Two-electron density-matrix bounds for SF₂⁺, (9e, 7o)

The model geometry is C2v, with these bond lengths in Å: each S–F 1.53. Angle: F1–S–F2 102°. H is the Coulomb Hamiltonian of 9 electrons in the 7 natural orbitals of a ²B₁ CASSCF/def2-SVP solution, with 12 inner orbitals (7 a₁, 1 b₁, 4 b₂) kept full. This finite model is defined by its integrals in double precision, and its lower bounds say nothing about the continuum.

Orbitals (C2v labels; main atomic weights):
1 (a₂): nonbonding π; F 2p 99%
2 (b₁): π(S–F); F 2p 82%, S 3p 17%
3 (a₁): σ(S–F); F 2p 66%, S 3p 31%
4 (b₂): σ(S–F); F 2p 77%, S 3p 19%
5 (b₁): π*(S–F); S 3p 81%, F 2p 18%
6 (a₁): σ*(S–F); S 3p 43%, F 2p 27%, non-valence 12%
7 (b₂): σ*(S–F); S 3p 53%, F 2p 19%, non-valence 22%

The determinant Φ with occupations |2222100⟩ and unpaired spins up lies at −595.6729 hartree. E is H's lowest doublet eigenvalue, in millihartree (mEh) from there, and −E will be called the correlation energy. How closely does each positivity condition bound E, and what does it forbid?

Energy bounds are rounded outwards (lower ones down, upper ones up). The gaps and percentages that follow come from the printed numbers, and are rounded down where marked ≥.

⟨H⟩ is linear in the one- and two-electron density matrices (the moments), so its minimum under conditions that every state obeys is a lower bound, here certified in interval arithmetic. The minimizing moments are called the optimum. With annihilators a, occupations n = a†a and their total N, ⟨B†B⟩ ≥ 0 for any linear combination B of monomials aa (D), a†a† (Q) or a†a (G). For aaa (T1) or a†aa (T2), the three-electron terms cancel in ⟨B†B + BB†⟩ ≥ 0. With S_z = S = 1/2, the sum rules are ⟨X(N↑ − 5)⟩ = ⟨X(N↓ − 4)⟩ = ⟨XS₊⟩ = 0 for X = 1 or a†a. They fix 10 ↑↑, 20 ↑↓ and 6 ↓↓ electron pairs, and 1, 6 and 3 hole pairs. The 483 distinct moments fill blocks of these sizes.
operators | A₁ | A₂ | B₁ | B₂
D, Q, ΔS_z = 0 | 13 | 12 | 12 | 12
D, Q, ΔS_z = ±1 | 3 | 6 | 6 | 6
G, ΔS_z = 0 | 26 | 24 | 24 | 24
G, ΔS_z = ±1 | 13 | 12 | 12 | 12
T1, ΔS_z = ±1/2 | 36 | 39 | 36 | 36
T1, ΔS_z = ±3/2 | 8 | 11 | 8 | 8
T2, ΔS_z = ±1/2 | 122 | 124 | 122 | 122
T2, ΔS_z = ±3/2 | 36 | 39 | 36 | 36

H couples Φ by V = 203 mEh to a function with occupations |2211111⟩ that lies Δ = 2333 above it, so those two alone reach about Δ/2 − √(V² + Δ²/4) = −18. Full CI (124 ²B₁ functions) gives a state Ψ with the leading weights |2222100⟩ 0.964, |2211111⟩ 0.011, |2202120⟩ 0.0042, |2220120⟩ 0.0035, |1221210⟩ 0.0035, |2112210⟩ 0.0032 and occupations 1.994, 1.993, 1.971, 1.970, 1.012, 0.035, 0.025. Ψ proves E ≤ −66.4177 and is numerically exact, so a lower bound's gap to that is its own slack. Among cheaper upper bounds, CISD (36 functions) gives −64.2, CISDT (87 functions) gives −65.40 and CISDTQ (119 functions) gives −66.391, with excitations counted by orbital occupations.

In the ladder, Pauli caps each spin orbital at one electron. An eigenvalue is the least value of a condition's mean square over B with coefficients of norm 1, and the last column has those below −10⁻⁵ of the next two conditions, at each optimum.
conditions | E ≥ | gap | gap over −E | seconds | eigenvalues
D | −10170 | 10103.5823 | 15212% | 0.08 | Q −3.5, G −16
D+Pauli | −7457 | 7390.5823 | 11127% | 0.08 | Q −1.0, G −6.6
DQ | −157.6 | 91.1823 | 137% | 0.1 | G −0.24, T1 −0.088
DG | −71.38 | 4.9623 | 7.5% | 0.2 | Q −0.018, T1 −0.014
DQG | −67.612 | 1.1943 | 1.8% | 0.2 | T1 −0.0013, T2 −0.0023
DQG+T1 | −66.894 | 0.4763 | 0.72% | 0.4 | T2 −0.00037
DQG+T2 | −66.4308 | 0.0131 | 0.020% | 2.3 | –
DQG+T1+T2 | −66.4308 | 0.0131 | 0.020% | 2.5 | –

D alone lets orbital 4 [σ(S–F)] hold 3.72 electrons, and Pauli closes 27% of the D gap.

The D+Pauli optimum violates Q, for example on orbital 1 [nonbonding π]. For B = a†₁↑a†₁↓, B†B = (1−n₁↑)(1−n₁↓) = 1 − n₁↑ − n₁↓ + n₁↑n₁↓ has the rounded mean 0.000 in Ψ, but −0.993 in that optimum. In all, Q closes 99% of the D+Pauli gap. Imposing this inequality alone gains next to nothing.

The DQ optimum violates G, for example on orbitals 3, 4 [σ(S–F)]. Take B₁ = a†₃↓a₄↑ and B₂ = a†₄↓a₃↑.
rounded mean of | Ψ | DQ
B₁†B₁ = (1−n₃↓)n₄↑ = n₄↑ − n₃↓n₄↑ | 0.008 | 0.000
B₂†B₂ = n₃↑(1−n₄↓) = n₃↑ − n₃↑n₄↓ | 0.009 | −0.001
B₁†B₂ = a†₄↑a₃↓a†₄↓a₃↑ = −a†₄↑a†₄↓a₃↓a₃↑ | −0.006 | −0.020
The last column's −0.001 for B₂ is already impossible, and the cross term makes it worse. For B = B₁ + B₂, ⟨B†B⟩ = 0.000 − 0.001 − 2×0.020 = −0.041, against 0.005 in Ψ. In all, G closes 99% of the DQ gap. Imposing this 2×2 block alone gives E ≥ −155.3, or 2.6% of the gain from G. All of G on these 2 orbitals gives E ≥ −152.5, or 5.7% of that gain.

The DG optimum violates Q, for example on orbitals 3 [σ(S–F)] and 6 [σ*(S–F)]. Take B₁ = a†₆↑a†₆↓ and B₂ = a†₃↑a†₃↓.
rounded mean of | Ψ | DG
B₁†B₁ = (1−n₆↑)(1−n₆↓) = 1 − n₆↑ − n₆↓ + n₆↑n₆↓ | 0.974 | 0.970
B₂†B₂ = (1−n₃↑)(1−n₃↓) = 1 − n₃↑ − n₃↓ + n₃↑n₃↓ | 0.006 | 0.001
B₁†B₂ = a₆↓a₆↑a†₃↑a†₃↓ = a†₃↑a†₃↓a₆↓a₆↑ | −0.065 | −0.081
In the last column the cross term's size exceeds the Cauchy–Schwarz limit √(0.970×0.001) = 0.031. For B = B₁ + 8B₂, ⟨B†B⟩ = 0.970 + 64×0.001 − 16×0.081 = −0.262, against 0.318 in Ψ. In all, Q closes 76% of the DG gap. Imposing this 2×2 block alone gives E ≥ −71.35, or 0.8% of the gain from Q. All of Q on these 2 orbitals gives E ≥ −71.35, or 0.8% of that gain.

The DQG optimum violates T1, for example on orbitals 4 [σ(S–F)] and 6, 7 [σ*(S–F)]. For B = a₇↓a₆↓a₄↓ (braces are anticommutators), {B†, B} = n₄↓n₆↓n₇↓ + (1−n₄↓)(1−n₆↓)(1−n₇↓) = 1 − n₄↓ − n₆↓ − n₇↓ + n₄↓n₆↓ + n₄↓n₇↓ + n₆↓n₇↓ has the mean 0.0002 in Ψ, but −0.0006 in that optimum. In all, T1 closes 60% of the DQG gap. Imposing this inequality alone gives E ≥ −67.600, or 1.7% of the gain from T1. All of T1 on these 3 orbitals gives E ≥ −67.592, or 2.8% of that gain.

The DQG optimum violates T2, for example on orbitals 3, 4 [σ(S–F)] and 6, 7 [σ*(S–F)]. Take B₁ = a†₄↑a₇↓a₃↓ and B₂ = a†₄↑a₆↓a₄↓.
rounded mean of | Ψ | DQG
{B₁†, B₁} = n₃↓(1−n₄↑)n₇↓ + (1−n₃↓)n₄↑(1−n₇↓) = n₄↑ − n₃↓n₄↑ + n₃↓n₇↓ − n₄↑n₇↓ | 0.0085 | 0.0114
{B₂†, B₂} = (1−n₄↑)n₄↓n₆↓ + n₄↑(1−n₄↓)(1−n₆↓) | 0.0069 | 0.0042
{B₁†, B₂} = [(1−n₄↑) + n₄↑]a†₃↓a†₇↓a₆↓a₄↓ = a†₃↓a†₇↓a₆↓a₄↓ | −0.0074 | −0.0076
In the last column the cross term's size exceeds the Cauchy–Schwarz limit √(0.0114×0.0042) = 0.0069. For B = B₁ + 2B₂, ⟨B†B + BB†⟩ = 0.0114 + 4×0.0042 − 4×0.0076 = −0.0022, against 0.0065 in Ψ. In all, T2 closes 99% of the DQG gap. Imposing this 2×2 block alone gives E ≥ −67.586, or 2.2% of the gain from T2. All of T2 on these 4 orbitals gives E ≥ −67.381, or 20% of that gain.

The DQG+T1 optimum violates T2, for example on orbitals 1 [nonbonding π], 2 [π(S–F)], 5 [π*(S–F)] and 6, 7 [σ*(S–F)]. Take B₁ = a†₆↑a₆↓a₅↓, B₂ = a†₇↑a₇↓a₅↓, B₃ = a†₂↑a₅↓a₂↓ and B₄ = a†₁↑a₅↓a₁↓.
rounded mean of | Ψ | DQG+T1
{B₁†, B₁} = n₅↓(1−n₆↑)n₆↓ + (1−n₅↓)n₆↑(1−n₆↓) = n₆↑ − n₅↓n₆↑ + n₅↓n₆↓ − n₆↑n₆↓ | 0.008369 | 0.008449
{B₂†, B₂} = n₅↓(1−n₇↑)n₇↓ + (1−n₅↓)n₇↑(1−n₇↓) | 0.007556 | 0.007331
{B₃†, B₃} = (1−n₂↑)n₂↓n₅↓ + n₂↑(1−n₂↓)(1−n₅↓) | 0.000244 | 0.000192
{B₄†, B₄} = (1−n₁↑)n₁↓n₅↓ + n₁↑(1−n₁↓)(1−n₅↓) | 0.000174 | 0.000067
{B₁†, B₂} = [n₅↓ + (1−n₅↓)]a†₆↓a†₇↑a₇↓a₆↑ = a†₆↓a†₇↑a₇↓a₆↑ | −0.005580 | −0.005448
{B₁†, B₃} = −[n₅↓ + (1−n₅↓)]a†₂↑a†₆↓a₆↑a₂↓ = −a†₂↑a†₆↓a₆↑a₂↓ | −0.000280 | −0.000276
{B₁†, B₄} = −[n₅↓ + (1−n₅↓)]a†₁↑a†₆↓a₆↑a₁↓ = −a†₁↑a†₆↓a₆↑a₁↓ | −0.000226 | −0.000262
{B₂†, B₃} = −[n₅↓ + (1−n₅↓)]a†₂↑a†₇↓a₇↑a₂↓ = −a†₂↑a†₇↓a₇↑a₂↓ | −0.000253 | −0.000324
{B₂†, B₄} = −[n₅↓ + (1−n₅↓)]a†₁↑a†₇↓a₇↑a₁↓ = −a†₁↑a†₇↓a₇↑a₁↓ | −0.000123 | −0.000068
{B₃†, B₄} = [n₅↓ + (1−n₅↓)]a†₁↑a†₂↓a₂↑a₁↓ = a†₁↑a†₂↓a₂↑a₁↓ | −0.000109 | −0.000073
For B = B₁ + B₂ + 4B₃ + 5B₄, the last column gives ⟨B†B + BB†⟩ = 0.008449 + 0.007331 + 16×0.000192 + 25×0.000067 − 2×0.005448 − 8×0.000276 − 10×0.000262 − 8×0.000324 − 10×0.000068 − 40×0.000073 = −0.001389, against 0.000905 in Ψ. In all, T2 closes 97% of the DQG+T1 gap. Imposing this 4×4 block alone gains next to nothing. All of T2 on these 5 orbitals gives E ≥ −66.891, or 0.6% of the gain from T2.

The optima's moments, here and above, are uncertified. In this selection, n with no arrow counts both spins, and S is an orbital's spin.
rounded mean of | Ψ | DQG+T1+T2 | DQG+T1 | DQG | DQ
n₁ | 1.994 | 1.994 | 1.993 | 1.993 | 1.959
n₂ | 1.993 | 1.993 | 1.993 | 1.993 | 1.940
n₃ | 1.971 | 1.971 | 1.971 | 1.970 | 1.940
n₄ | 1.970 | 1.970 | 1.970 | 1.970 | 1.940
n₅ | 1.012 | 1.012 | 1.012 | 1.013 | 1.082
n₆ | 0.035 | 0.035 | 0.036 | 0.036 | 0.079
n₇ | 0.025 | 0.025 | 0.026 | 0.026 | 0.060
a†₆↑a†₆↓a₃↓a₃↑ | −0.065 | −0.065 | −0.068 | −0.078 | −0.135
a†₆↑a†₆↓a₄↓a₄↑ | −0.059 | −0.059 | −0.057 | −0.056 | −0.088
a†₇↑a†₇↓a₄↓a₄↑ | −0.051 | −0.052 | −0.054 | −0.064 | −0.122
S₆·S₇ | −0.008 | −0.008 | −0.008 | −0.006 | −0.009
S₃·S₄ | −0.008 | −0.008 | −0.008 | −0.006 | −0.013

So −66.4308 ≤ E ≤ −66.4177. CISD provably holds at least 64.2/67.612 ≥ 94.9% of the correlation energy by DQG, and 64.2/66.4308 ≥ 96.6% by DQG+T1+T2.